A strict-correlation bound on the ground state of four electrons hopping on 10 sites of a face-centred cubic lattice

A finite lattice model has four spin-polarized electrons, at most one per site. With coordinates in units of 1/√2, the sites are A (4,1,0), B (3,2,0), C (3,1,1), D (2,2,1), E (4,2,1), F (1,0,2), G (3,0,2), H (2,1,2), J (3,2,2), K (0,0,3). The screened pair energy 120 exp(−r/3)/r is rounded to w = 86, 53, 39, 31, 25, 22, 19, 12, 11, 10 at squared distances r² = 1, 2, 3, 4, 5, 6, 7, 11, 12, 13. A trap 4r² around C gives the rounded site energies v = A 4, B 4, C 0, D 4, E 4, F 12, G 4, H 4, J 4, K 28. With n_i counting the particles on site i, the Hamiltonian is Ĥ = T + Σ v_i n_i + W, where W is the total repulsion and T hops with amplitude −t = −15 along the bonds AB, AC, AE, BC, BD, BE, CD, CE, CG, CH, CJ, DH, DJ, EJ, FH, FK, GH, HJ. E₀ is its lowest eigenvalue.

Bounds are rounded outwards (lower ones down, upper ones up). Gaps come from the printed numbers.

The pair energies are
   B  C  D  E  F  G  H  J  K
A 86 86 39 86 19 39 31 39 10
B    86 86 86 22 31 39 53 12
C       86 86 39 86 86 86 19
D          53 39 39 86 86 22
E             19 39 39 86 11
F                53 86 31 86
G                   86 53 25
H                      86 39
J                         19

Upper bounds. Without hopping, the best configuration (list of occupied sites) is ADGK, with repulsion 39 + 39 + 10 + 39 + 22 + 25 = 174 and site energy 40, so E₀ ≤ 214. A trial vector from diagonalizing 210 states gives E₀ ≤ 155.96, with ⟨n⟩ = A 0.65, B 0.19, C 0.09, D 0.51, E 0.20, F 0.11, G 0.90, H 0.14, J 0.32, K 0.89. Gaps are relative to the 58.04 that hopping gains.

Lower bounds. For any potential u, Ĥ = (T + Σ (v_i + u_i) n_i) + (W − Σ u_i n_i). The first part describes free fermions, and is at least the sum of its lowest filled levels, which are rounded down here. The second is classical, and is at least its minimum over the 210 configurations.
1. Take u = 0. The filled levels sum to −62.24 − 22.00 − 2.81 + 1.07 = −85.98. The classical minimum is 174, at ADGK. So E₀ ≥ 88.02 (gap 117%).
2. Take u = −v, which leaves bare hopping. The filled levels sum to −65.21 − 27.31 − 14.03 − 6.31 = −112.86. The classical minimum is 174 + 40 = 214, at ADGK. So E₀ ≥ 101.14 (gap 94%).
3. Take the mean field of the trial occupations, Σ_{j≠i} w_ij ⟨n_j⟩, rounded and shifted: u = (57, 121, 204, 92, 120, 123, 57, 169, 117, 0). The filled levels sum to 25.90 + 46.21 + 57.54 + 78.23 = 207.88. The classical minimum is 355 − 616 = −261, at CEFH. So E₀ ≥ −53.12 (gap 360%).
4. Maximize over u, which is Kohn–Sham theory with the strictly correlated functional, and round: u = (27, 37, 91, 33, 42, 50, 37, 70, 42, 0). The filled levels sum to −12.62 + 18.92 + 23.00 + 35.55 = 64.85. The classical minimum is 174 − 97 = 77, at ADGK (tied with AEHK, BEHK, BFGJ, BGJK, CEFK, CEHK and DEGK). So E₀ ≥ 141.85 (gap 24%).

Before u is rounded, mixtures of the free ground states and of the classical minima share one density, A 0.57, B 0.29, C 0.14, D 0.53, E 0.22, F 0.15, G 0.79, H 0.20, J 0.26, K 0.86 (uncertified; rounding makes them total 4.01). The determinant of the filled levels is itself a trial state, with energy at most 161.4. The gap of 14.11 has two sources: the trial vector lies 3.28 above step 4's sum of levels and 10.83 above its classical minimum. Eight of the vector's likeliest configurations are
configuration | repulsion W | Σu | W − Σu above its minimum | probability
ADGK | 39 + 39 + 10 + 39 + 22 + 25 = 174 | 97 | 0 | 0.255
AGJK | 39 + 39 + 10 + 53 + 25 + 19 = 185 | 106 | 2 | 0.154
DEGK | 53 + 39 + 22 + 39 + 11 + 25 = 189 | 112 | 0 | 0.092
BGJK | 31 + 53 + 12 + 53 + 25 + 19 = 193 | 116 | 0 | 0.056
BDGK | 86 + 31 + 12 + 39 + 22 + 25 = 215 | 107 | 31 | 0.052
AGHK | 39 + 31 + 10 + 86 + 25 + 39 = 230 | 134 | 19 | 0.034
ADFG | 39 + 19 + 39 + 39 + 39 + 53 = 228 | 147 | 4 | 0.031
EGJK | 39 + 86 + 11 + 53 + 25 + 19 = 233 | 121 | 35 | 0.030

Changing the hopping, with u optimized anew and each gap relative to that hopping's gain:
t | E₀ ≥, with u = 0 | E₀ ≥, best u | E₀ ≤ | gap
2 | 175.5 | 211.75 | 212.67 | 69%
5 | 156.4 | 200.94 | 205.58 | 55%
15 | 88.0 | 141.85 | 155.96 | 24%
50 | −173.3 | −108.77 | −85.15 | 7.9%
200 | −1301.0 | −1228.97 | −1202.14 | 1.9%